Weighted cluster bounds for the pair-hopping model on the edge-centred cubic lattice at n = 1

Spin-½ electrons move on an infinite three-dimensional lattice with sites A, B, C and D in each cell. Each cell's bonds, with the far end's cell offset in brackets, are A–B, A–C, A–D, B–A(1,0,0), C–A(0,1,0), D–A(0,0,1). Coordination numbers are 6 for A, and 2 for B, C and D.

  H = Σ_bonds [−t T_ij − W P_ij],

with T_ij = Σ_σ (c†_iσ c_jσ + h.c.) and P_ij = c†_i↑ c†_i↓ c_j↓ c_j↑ + h.c. Here t = 1 and W = 1. There is n = 1 electron per site, and e is the ground-state energy per site. How well do clusters of 2 to 9 sites bound e from below?

Bounds are rounded outwards (lower ones down, upper ones up), and levels are rounded down unless marked “about”. Unless stated otherwise, gaps and percentages come from the printed numbers.

Single bonds. First write H as a sum of two-site operators h.
  6 per cell (1 = A, 2 = B): h = −T_12 − P_12. Its covalent and even ionic singlets form [[0, −2], [−2, −1]]. With N = 0 to 4 electrons the lowest levels are 0, −1, −0.5 − 0.5√17 ≥ −2.5616, −1 and 0.
The minima add, so e ≥ 6 × (−2.5616)/4 = −3.8424.

Upper bounds come from trial states. Uncorrelated sites, filled at random, have energy 0. A BCS state (on-site pair amplitudes up to 0.41) gives e ≤ −1.4444. Separate rods holding 5/6 of the bonds, in matrix-product states of bond dimension 50, give e ≤ −1.1494. A gap is the distance from a lower bound to −1.4444, relative to the energy 1.4444 gained over the uncorrelated sites.

Anderson's clusters. Averaging a ground state over the lattice's symmetries keeps its energy and gives equivalent terms equal means. The equivalent sites are B ~ C ~ D. So if a cluster operator h has the same total coefficient, for each type of term, as one cell of H, then 4e = ⟨h⟩, which is at least the lowest level λ of h over all sectors of particle number and Sᶻ. Particle–hole symmetry makes a chemical potential unnecessary. A cluster's means refer to the lowest state of h, or to a mixture if there are several. The table gives the lower bound on e when each total is shared equally, and when the shares are optimized. Sites are named by position, so B100 is site B of cell (1,0,0).
row | sites | shape | bonds | largest sector | equal weights | optimized | gap | seconds
(a) | A000 B000 C000 | path | 2 | 9 | −2.5957 | −2.5957 | 80% | <0.1
(b) | A000 B000 A100 | path | 2 | 9 | −2.5957 | −2.5957 | 80% | <0.1
(c) | A000 B000 C000 D000 | star | 3 | 36 | −2.1375 | −2.1375 | 48% | <0.1
(d) | A000 B000 C000 A010 | path | 3 | 36 | −2.7676 | −2.5701 | 78% | <0.1
(e) | B010 C100 A110 B110 C110 | star | 4 | 100 | −1.8545 | −1.8545 | 28% | <0.1
(f) | A000 B000 C000 A010 A100 | path | 4 | 100 | −2.4941 | −2.4108 | 67% | <0.1
(g) | B011 C101 D110 A111 B111 C111 | star | 5 | 400 | −1.6871 | −1.6871 | 17% | <0.1
(h) | A000 B000 C000 D000 A001 A010 | tree | 5 | 400 | −2.5433 | −2.0906 | 45% | 0.4
(i) | B011 C101 D110 A111 B111 C111 D111 | star | 6 | 1225 | −1.5559 | −1.5559 | 7.7% | 0.2
(j) | A000 B000 C000 A010 B010 A100 C100 A110 | 8-ring | 8 | 4900 | −2.2637 | −2.2637 | 57% | 2
(k) | A011 B011 C101 D110 A111 B111 C111 D111 | tree | 7 | 4900 | −1.8099 | −1.5507 | 7.4% | 4
(l) | A011 B011 C101 D110 A111 B111 C111 D111 A211 | tree | 8 | 15876 | −1.9922 | −1.5453 | 7.0% | 34
With equal weights (d), (f), (h), (j), (k) and (l) each lose to some smaller cluster. Optimized, (k) with 8 sites beats every equal-weight row. At equal size, optimized (k) beats (j) despite having fewer bonds.

Number the sites as listed, from 1. Row (d) has bonds 12 13 34. Its optimized weights round to
  h = −1.53 T_12 − 2.92 T_13 − 1.55 T_34 − 1.38 P_12 − 3.21 P_13 − 1.41 P_34.
With 0, 1, 2, … electrons the lowest levels are about 0.00, −3.58, −8.85, −9.38, −10.280, −9.38, −8.85, −3.58, 0.00. The proved minimum gives e ≥ −10.2803/4 ≥ −2.5701.

Row (f) has bonds 12 13 25 34. Its optimized weights round to
  h = −3.95(T_12 + T_13)/2 − 2.05(T_25 + T_34)/2 − 4.37(P_12 + P_13)/2 − 1.63(P_25 + P_34)/2.
The levels are about 0.00, −2.98, −7.28, −8.25, −9.643, −9.57, −9.643, −8.25, −7.28, −2.98, 0.00. The proved minimum gives e ≥ −9.6430/4 ≥ −2.4108.

Row (h) has bonds 12 13 14 36 45. Its optimized weights round to
  h = −1.88 T_12 − 3.79(T_13 + T_14)/2 − 0.33(T_36 + T_45)/2 − 1.8 P_12 − 4.3(P_13 + P_14)/2 + 0.1(P_36 + P_45)/2.
The levels are about 0.00, −3.28, −7.97, −8.07, −8.324, −8.335, −8.362, −8.335, −8.324, −8.07, −7.97, −3.28, 0.00. The proved minimum gives e ≥ −8.3624/4 = −2.0906.

Row (k) has bonds 12 25 35 45 56 57 58. In its certificate, h is the sum over rows of the coefficient times the average of the operators.
operators | equal share | mean at equal shares (uncertified) | optimized coefficient, rounded
T_ij, total −6:
  T_12 | 1/7 | 1.87 | −0.07
  T_25 | 1/7 | 0.45 | −0.95
  T_35, T_45, T_56, T_57, T_58 | 5/7 | 0.76 | −4.98
P_ij, total −6:
  P_12 | 1/7 | 0.59 | 0.03
  P_25 | 1/7 | 0.09 | −1.36
  P_35, P_45, P_56, P_57, P_58 | 5/7 | 0.33 | −4.67
The levels are about 0.00, −2.42, −5.65, −5.68, −6.02, −6.03, −6.198, −6.200, −6.204, −6.200, −6.198, −6.03, −6.02, −5.68, −5.65, −2.42, 0.00. The proved minimum gives e ≥ −6.2043/4 ≥ −1.5511. A separate certificate, not shown, has less rounded coefficients, and its own minimum over all particle numbers gives −1.5507. Equal weights let ⟨T_12⟩ exceed ⟨T_25⟩ by 1.42, and the optimum brings both to about 0.70.

Reweighting (k) gains 0.2592, or 71% of its gap at equal weights. By the unrounded bounds of separate runs, reweighting only T_ij gives 67% of that gain and only P_ij gives 52%.

The gap 0.1063 of (k) splits among the terms of H by the difference of their uncertified means:
term | coefficient per site | mean in the bound | in the best trial state | part of the gap
T_ij | −1.5 | 0.698 | 0.703 | −0.008
P_ij | −1.5 | 0.336 | 0.260 | 0.114

Result: −1.5453 ≤ e ≤ −1.4444, a gap of 7.0%. The lower bound comes from row (l), by a separate certificate that is not shown.